Electrons at fillings 1/6, 1/3 and 4/9 of graphene's N = 2 Landau level, with Yukawa repulsion

Spin-polarized electrons on the infinite plane are confined to graphene's N = 2 Landau level, with ν particles per flux quantum. Lengths are in magnetic lengths ℓ, and energies in e²/ℓ. The pair potential is v(r) = exp(−0.2r)/r, with transform v̂(k) = 2π/√(k² + 0.04). The level's form factor is F = 1 − (3/4)x + (1/16)x², with x = k². We bound ε, the least interaction energy per particle less the uniform mean field, in this projected model.

Bounds are rounded outwards: lower ones and their terms down, and upper ones (the trial states' energies) up. Gaps and percentages come from the printed numbers.

The guiding centres Rⱼ have a structure factor s = ⟨|Σⱼ exp(ik·Rⱼ)|²⟩/N ≥ 0, averaged over angles and without the mean density's peak. Write x = k² and [f] = ∫s f exp(−x/2) dx. A particle has on average aₘ = 2ν − 2(−1)ᵐ + [Lₘ] ≥ 0 partners of relative angular momentum m, with Laguerre's Lₘ(x). The statistics make aₘ = 0 for even m. With U = (1 − (3/4)x + (1/16)x²)² v̂/(4π), ε = ε₀ + [U]/2, where ε₀ = −½∫U exp(−x/2) dx = −0.27592, rounded down. Since s ≥ 0, any W ≤ U has [W] ≤ [U]. A certificate is a W whose moment the constraints bound from below. Interval arithmetic proves each inequality for all x > 0.

Those are the pair constraints. For three-fermion operators O, ⟨O†O + OO†⟩ ≥ 0 gives matrix conditions on the same unknowns. T2 is for a pair with odd m and a hole with angular momentum j about it, up to some m + j. Its diagonal is aₘ/4 + [ψ] ≥ 1, where ψ = 2(i!/(i + l)!) xˡ Lᵢ⁽ˡ⁾(x)² exp(−x/2), i = min(m, j) and l = |m − j|. T1 is for three particles, up to some total angular momentum, and starts with 3a₁ + a₃ ≥ 16 − 16/(3ν).

ν = 1/6.
W = 0.1369L₀ + 0.0459L₁ + 0.0752L₂ + 0.0596L₃ + 0.0306L₄ + 0.0073L₅ = 0.3555 − 0.534x + 0.5106x²/2 − 0.255x³/6 + 0.0671x⁴/24 − 0.0073x⁵/120 ≤ U

x | 0.5 | 1 | 1.4 | 2 | 5.3 | 7 | 13.3
U | 0.2792 | 0.0479 | 0.0022 | 0.0219 | 0.3217 | 0.2657 | 0.5926
W | 0.1472 | 0.0370 | 0.0021 | 0.0115 | 0.3210 | 0.2401 | 0.5918

So [W] = 0.2598 − 0.711ν + 0.0459a₁ + 0.0596a₃ + 0.0073a₅, and ε ≥ −0.27592 + 0.07065 = −0.20527.

ν = 1/3.
W = 0.0696L₀ + 0.0451L₂ + 0.0398L₃ + 0.0204L₄ + 0.0028L₅ = 0.1777 − 0.3052x + 0.3149x²/2 − 0.1494x³/6 + 0.0344x⁴/24 − 0.0028x⁵/120 ≤ U

x | 0.5 | 1 | 1.8 | 4 | 7 | 10 | 16.3
U | 0.2792 | 0.0479 | 0.0080 | 0.2488 | 0.2657 | 0.0099 | 3.581
W | 0.0614 | 0.0065 | 0.0079 | 0.2255 | 0.2649 | −0.0293 | 3.533

So [W] = 0.185 − 0.3554ν + 0.0398a₃ + 0.0028a₅, and ε ≥ −0.27592 + 0.03326 = −0.24266.

ν = 4/9.
W = 0.0627L₀ + 0.0407L₂ + 0.0347L₃ + 0.0171L₄ + 0.0017L₅ = 0.1569 − 0.2624x + 0.2644x²/2 − 0.1201x³/6 + 0.0256x⁴/24 − 0.0017x⁵/120 ≤ U

x | 0.5 | 1 | 1.7 | 4 | 8.3 | 15 | 20.5
U | 0.2792 | 0.0479 | 0.0034 | 0.2488 | 0.1463 | 1.874 | 15.60
W | 0.0563 | 0.0077 | 0.0032 | 0.2000 | 0.1452 | 1.652 | 14.98

So [W] = 0.1682 − 0.3138ν + 0.0347a₃ + 0.0017a₅, and ε ≥ −0.27592 + 0.01436 = −0.26156.

Upper bounds come from Hartree–Fock states. Uniform occupation gives νε₀, and each density wave adds its direct energy less its exchange. Laughlin's 1/p state has aₘ = 0 for m < p, so its energy is at most the largest that the constraints then allow. One crystal that converged poorly, and one with nearly the same aₘ as another, are left out.

State | ν = 1/6 | ν = 1/3 | ν = 4/9
uniform occupation | −0.0459 | −0.0919 | −0.1226
stripes | −0.1512 (period 5.7) | −0.1951 (period 5.5) | −0.2143 (period 5.6)
triangular Wigner crystal | −0.1832 | −0.1882 | −0.1901
triangular crystal of 2-particle bubbles | −0.1317 | −0.2091 | −0.2159
Laughlin fluid | 0.0477 (1/5 with quasiholes) | −0.0204 (1/3) | –
triangular crystal of 3-particle bubbles | – | −0.1839 | −0.2128
triangular crystal of 4-particle bubbles | – | – | −0.1980
domains of Laughlin's 1/3 and 2/3 | – | – | 0.0546

Optimized lower bounds follow, first from the pair constraints up to a given m, and last with one group of them left out.

Constraints | ν = 1/6 | ν = 1/3 | ν = 4/9 | Time
s ≥ 0 alone | −0.2760 | −0.2760 | −0.2760 | –
m ≤ 1 | −0.2760 | −0.2760 | −0.2760 | 0.03 s
m ≤ 3 | −0.2494 | −0.2649 | −0.2723 | 0.04 s
m ≤ 5 | −0.2052 | −0.2425 | −0.2613 | 0.05 s
m ≤ 7 | −0.1990 | −0.2422 | −0.2593 | 0.05 s
m ≤ 11 | −0.1981 | −0.2418 | −0.2592 | 0.1 s
m ≤ 15 | −0.1980 | −0.2415 | −0.2589 | 0.1 s
m ≤ 19 | −0.1978 | −0.2413 | −0.2588 | 0.1 s
pairs and T1 to 15 | −0.1978 | −0.2413 | −0.2522 | 0.2 s
pairs and T2 to 4 | −0.1978 | −0.2413 | −0.2580 | 0.2 s
pairs and T2 to 10 | −0.1977 | −0.2370 | −0.2470 | 0.4 s
pairs and T1 to 15 and T2 to 16 | −0.1973 | −0.2330 | −0.2438 | 1.3 s
m ≤ 19 without the statistics' zeros | −0.1979 | −0.2423 | −0.2612 | –
m ≤ 19 without aₘ ≥ 0 | −0.2735 | −0.2740 | −0.2743 | –

With gaps relative to the best trial state's gain over uniform occupation:
At ν = 1/6, −0.1973 ≤ ε ≤ −0.1832 (10%); T1 and T2 close 3.4% of the gap that pairs leave.
At ν = 1/3, −0.2330 ≤ ε ≤ −0.2091 (20%); T1 and T2 close 26% of the gap that pairs leave.
At ν = 4/9, −0.2438 ≤ ε ≤ −0.2159 (30%); T1 and T2 close 35% of the gap that pairs leave.

The first amplitudes at the relaxations' optima are uncertified, and 0 means under 0.0005.

m | 1 | 3 | 5 | 7
pseudopotential Vₘ | 0.253 | 0.210 | 0.117 | 0.0788
ν = 1/6: aₘ with pair constraints | 0 | 0 | 0 | 0
with T1 and T2 | 0 | 0 | 0 | 0
in the best trial state | 0.002 | 0.05 | 0.29 | 0.81
ν = 1/3: aₘ with pair constraints | 0.83 | 0 | 0.11 | 5.61
with T1 and T2 | 0.84 | 0 | 1.69 | 1.57
in the best trial state | 1.04 | 0.37 | 1.08 | 1.63
ν = 4/9: aₘ with pair constraints | 1.49 | 0 | 1.91 | 4.73
with T1 and T2 | 1.45 | 0.39 | 2.62 | 1.66
in the best trial state | 1.26 | 1.22 | 1.98 | 2.29